Landau levels with both Rashba and Dresselhaus coupling

An electron in the continuum plane has H = ½π² + 0.6(σ_xπ_y − σ_yπ_x) + 0.8(σ_xπ_x − σ_yπ_y) − 0.05σ_z, with π = p + 0.25(−y, x) for a field B = 0.5, Pauli matrices σ and ħ = m = e = 1. With n the Landau index, the parity (−1)ⁿσ_z is conserved. Enclose E, the third Landau level of parity +1.

Bounds, including intermediate ones, are rounded outwards (lower ones down, upper ones up). Relative gaps and percentages come from the printed numbers.

The state (n, σ_z) has energy ½(n + ½) − 0.05σ_z. The Rashba term joins (n, ↑) to (n + 1, ↓), with the squared element 2·0.5·0.6²(n + 1) = 0.36(n + 1). The Dresselhaus term joins (n, ↓) to (n + 1, ↑), with 0.64(n + 1). The sector is a chain with energies aᵢ and bonds bᵢ from i to i + 1:
i | n, spin | aᵢ | bᵢ²
0 | 0, ↑ | 0.2 | 0.36
1 | 1, ↓ | 0.8 | 1.28
2 | 2, ↑ | 1.2 | 1.08
3 | 3, ↓ | 1.8 | 2.56
4 | 4, ↑ | 2.2 | 1.8
5 | 5, ↓ | 2.8 | 3.84
6 | 6, ↑ | 3.2 | 2.52
7 | 7, ↓ | 3.8 | 5.12
8 | 8, ↑ | 4.2 | 3.24
9 | 9, ↓ | 4.8 | 6.4
10 | 10, ↑ | 5.2 | 3.96
11 | 11, ↓ | 5.8 | 7.68
12 | 12, ↑ | 6.2 | 4.68
13 | 13, ↓ | 6.8 | 8.96

Cutting the chain gives upper bounds. For lower bounds, Cauchy–Schwarz trades each bond b of the tail for shifts −w and −b²/w of its two sites. If the tail then stays above ε, there are at most as many levels below ε as negative pivots dᵢ = aᵢ − ε − bᵢ²/dᵢ₊₁.

Keep 6 sites, with w alternating between 2.3 and 1.6 from b₅ on. Site 6 becomes 3.2 − 1.6 − 3.84/2.3 ≥ −0.07, and site 7 becomes 3.8 − 2.3 − 2.52/1.6 ≥ −0.08. Every two sites these rise by 0.44 and 0.55. At ε = −0.08:
  d₅ = 2.88 − 2.3 ≈ 0.580
  d₄ = 2.28 − 1.8/0.580 ≈ −0.8234
  d₃ = 1.88 + 2.56/0.8234 ≈ 4.989
  d₂ = 1.28 − 1.08/4.989 ≈ 1.0635
  d₁ = 0.88 − 1.28/1.0635 ≈ −0.324
  d₀ = 0.28 + 0.36/0.324 ≈ 1.4
With two negative pivots, E ≥ −0.08. The plain cut at ε = 0.60 has
  d₅ = 2.2
  d₄ = 1.6 − 1.8/2.20 ≈ 0.78182
  d₃ = 1.2 − 2.56/0.78182 ≈ −2.0744
  d₂ = 0.6 + 1.08/2.0744 ≈ 1.1206
  d₁ = 0.2 − 1.28/1.1206 ≈ −0.942
  d₀ = −0.4 + 0.36/0.942 ≈ −0.018
With three negative pivots, E ≤ 0.60.

Keep 12 sites, with w alternating between 1.6 and 0.97 from b₁₁ on. Site 12 becomes 6.2 − 0.97 − 7.68/1.6 ≥ 0.4300, and site 13 becomes 6.8 − 1.6 − 4.68/0.97 ≥ 0.3752. Every two sites these rise by 0.20 and 0.26. At ε = 0.2613:
  d₁₁ = 5.5387 − 1.6 ≈ 3.9387
  d₁₀ = 4.9387 − 3.96/3.9387 ≈ 3.9332921
  d₉ = 4.5387 − 6.4/3.9332921 ≈ 2.9115643
  d₈ = 3.9387 − 3.24/2.9115643 ≈ 2.82589614
  d₇ = 3.5387 − 5.12/2.82589614 ≈ 1.72688536
  d₆ = 2.9387 − 2.52/1.72688536 ≈ 1.4794254
  d₅ = 2.5387 − 3.84/1.4794254 ≈ −0.056902
  d₄ = 1.9387 + 1.8/0.056902 ≈ 33.572
  d₃ = 1.5387 − 2.56/33.572 ≈ 1.46245
  d₂ = 0.9387 − 1.08/1.46245 ≈ 0.20021
  d₁ = 0.5387 − 1.28/0.20021 ≈ −5.8546
  d₀ = −0.0613 + 0.36/5.8546 ≈ 0.00019
With two negative pivots, E ≥ 0.2613. The plain cut at ε = 0.2644 has
  d₁₁ = 5.5356
  d₁₀ = 4.9356 − 3.96/5.5356 ≈ 4.220230392
  d₉ = 4.5356 − 6.4/4.220230392 ≈ 3.019095116
  d₈ = 3.9356 − 3.24/3.019095116 ≈ 2.862430764
  d₇ = 3.5356 − 5.12/2.862430764 ≈ 1.746910448
  d₆ = 2.9356 − 2.52/1.746910448 ≈ 1.493053244
  d₅ = 2.5356 − 3.84/1.493053244 ≈ −0.03631096
  d₄ = 1.9356 + 1.8/0.03631096 ≈ 51.5074
  d₃ = 1.5356 − 2.56/51.5074 ≈ 1.485898
  d₂ = 0.9356 − 1.08/1.485898 ≈ 0.208767
  d₁ = 0.5356 − 1.28/0.208767 ≈ −5.59564
  d₀ = −0.0644 + 0.36/5.59564 ≈ −0.000064
With three negative pivots, E ≤ 0.2644.

In exact arithmetic, with gaps relative to the cyclotron energy 0.5:
sites | first w | lower | upper | relative gap | seconds
3 | 1.1 | −0.7 | 2.3 | 6.0 | 0.03
4 | 1.9 | −0.5 | 1.5 | 4.0 | 0.03
5 | 1.5 | −0.4 | 0.8 | 2.4 | 0.03
6 | 2.3 | −0.08 | 0.60 | 1.4 | 0.03
8 | 2 | 0.23 | 0.38 | 0.30 | 0.04
10 | 1.7 | 0.259 | 0.287 | 0.056 | 0.03
12 | 1.6 | 0.2613 | 0.2644 | 0.0062 | 0.04
15 | 0.92 | 0.261566 | 0.261597 | 6.2e-5 | 0.04
18 | 1.5 | 0.26156801 | 0.26156819 | 3.6e-7 | 0.04
22 | 1.4 | 0.26156802620 | 0.26156802625 | 1.0e-10 | 0.04

The eigenstate's weights on sites 0 to 11 are about 0.3645, 0.0038, 0.1223, 0.0617, 1.4e-4, 0.0780, 0.1367, 0.1154, 0.0739, 0.0281, 0.0115 and 0.0028, with the rest further along (uncertified). The unrounded weights of all sites give ⟨σ_z⟩ ≈ 0.420. Second-order perturbation theory from site 2 gives 1.2 + 1.28/0.4 − 1.08/0.6 ≈ 2.600, which is above the best upper bound by 468% of 0.5.

The first three levels of each parity:
parity | level | lower | upper
+1 | 1 | −0.72864 | −0.72863
+1 | 2 | −0.21919 | −0.21918
+1 | 3 | 0.26156 | 0.26157
−1 | 1 | −0.73754 | −0.73753
−1 | 2 | −0.25911 | −0.25910
−1 | 3 | 0.24396 | 0.24397
The ground level has parity −1, and the first gap lies between 0.00889 and 0.00891, against 0.1 without spin–orbit coupling.